Two unequal rooms joined by three doors

The hard box 0 < x < 12, 0 < y < 8 has a thin hard wall at x = 7, open for 0 < y < 1, 2 < y < 3 and 4 < y < 6. Bound the lowest levels of the continuum −∇².

Bounds, including those on the lowest level's shift, are rounded outwards (lower ones down, upper ones up). Gaps, percentages and the shift come from the printed numbers.

Without the wall, the first levels are 13π²/576 = 0.2228 and 25π²/576 = 0.4284. With the doors shut, the first is 113π²/3136 = 0.3556331. At energy E, the mode sin qy with q = mπ/8 has κ = √(q² − E), and with unit value at the wall and zero at both ends, its slope drops there by D = κ(coth 7κ + coth 5κ).

Weinstein's method lowers the levels by relaxing ψ = 0 on the wall to the single condition ∫gψ dy = 0. Take g = 3 on (1, 1.25), 3 on (1.25, 1.75), 7 on (1.75, 2), 9 on (3, 3.25), 5 on (3.25, 3.75), 12 on (3.75, 4), 11 on (6, 6.25) and 2 on (6.25, 8), so that G = ∫g sin qy dy = [3 cos(q) + 4 cos(7q/4) − 7 cos(2q) + 9 cos(3q) − 4 cos(13q/4) + 7 cos(15q/4) − 12 cos(4q) + 11 cos(6q) − 9 cos(25q/4) − 2 cos(8q)]/q. At E = 0.339:

m | κ | D | G | G²/D ≤
1 | 0.42987i | −3.506 | 12.890 | −47.39
2 | 0.5271 | 1.0603 | 1.5817 | 2.36
3 | 1.024 | 2.048 | 2.116 | 2.19
4 | 1.459 | 2.918 | −5.376 | 9.91
5 | 1.875 | 3.750 | 4.468 | 5.33
6 | 2.283 | 4.566 | 4.422 | 4.29
7 | 2.6865 | 5.373 | −6.032 | 6.78
8 | 3.087 | 6.174 | −5.652 | 5.18
9 | 3.486 | 6.972 | −0.136 | 0.01
10 | 3.8836 | 7.767 | 0.579 | 0.05

The later terms add at most 10.45, for a total of at most −0.84. A negative total means that the constraint removes the one level below E, so λ₁ ≥ 0.339. From above, let ψ solve −∇²ψ = Eψ in each room. Across the doors it is piecewise linear, with 0 at the ends and 1 at 0.5, 3 at 2.5, 6 at 4.5, 6 at 5 and 5 at 5.5. Its transform is F = [4 sin(q/2) − 2 sin(q) − 6 sin(2q) + 12 sin(5q/2) − 6 sin(3q) − 12 sin(4q) + 12 sin(9q/2) + 2 sin(5q) + 8 sin(11q/2) − 10 sin(6q)]/q². At E = 0.344:

m | κ | D | F | F²D ≤
1 | 0.435646i | −5.021 | 9.108 | −416.5
2 | 0.5224 | 1.051 | −3.951 | 16.5
3 | 1.022 | 2.044 | −2.510 | 12.9
4 | 1.457 | 2.914 | 5.871 | 100.5
5 | 1.874 | 3.748 | −2.756 | 28.5
6 | 2.282 | 4.564 | −3.601 | 59.2
7 | 2.6856 | 5.371 | 4.175 | 93.7
8 | 3.0864 | 6.173 | 2.026 | 25.4
9 | 3.4853 | 6.971 | −0.493 | 1.7
10 | 3.883 | 7.766 | 0.139 | 0.2

The later terms add at most 65.6, for a total of at most −12.3. This has the sign of ∫|∇ψ|² − Eψ², so λ₁ ≤ 0.344. With several functions of each kind the sums become matrices, whose negative eigenvalues count the levels. The first row below starts afresh, with a constant g on each piece of wall and a single hat function in each door, and later rows subdivide these, most finely near the wall's tips.

functions g, ψ | λ₁ | λ₂ | λ₃ | λ₄ | λ₁'s gap/shift | time
3, 3 | 0.334 to 0.346 | 0.502 to 0.524 | 0.795 to 0.811 | 0.883 to 0.919 | 82% | 0.2 s
12, 10 | 0.3397 to 0.3422 | 0.5115 to 0.5165 | 0.8051 to 0.8075 | 0.8997 to 0.9071 | 17% | 0.3 s
23, 21 | 0.34060 to 0.34125 | 0.5132 to 0.5146 | 0.8060 to 0.8067 | 0.9023 to 0.9043 | 4.4% | 0.5 s
50, 48 | 0.340883 to 0.340939 | 0.5138 to 0.5140 | 0.8062 to 0.8064 | 0.9032 to 0.9034 | 0.38% | 0.8 s

The shift of λ₁ from the shut room is 0.01469 to 0.01476, and the table divides by the first. That is 11% of what removing the wall would give, with 50% of it open.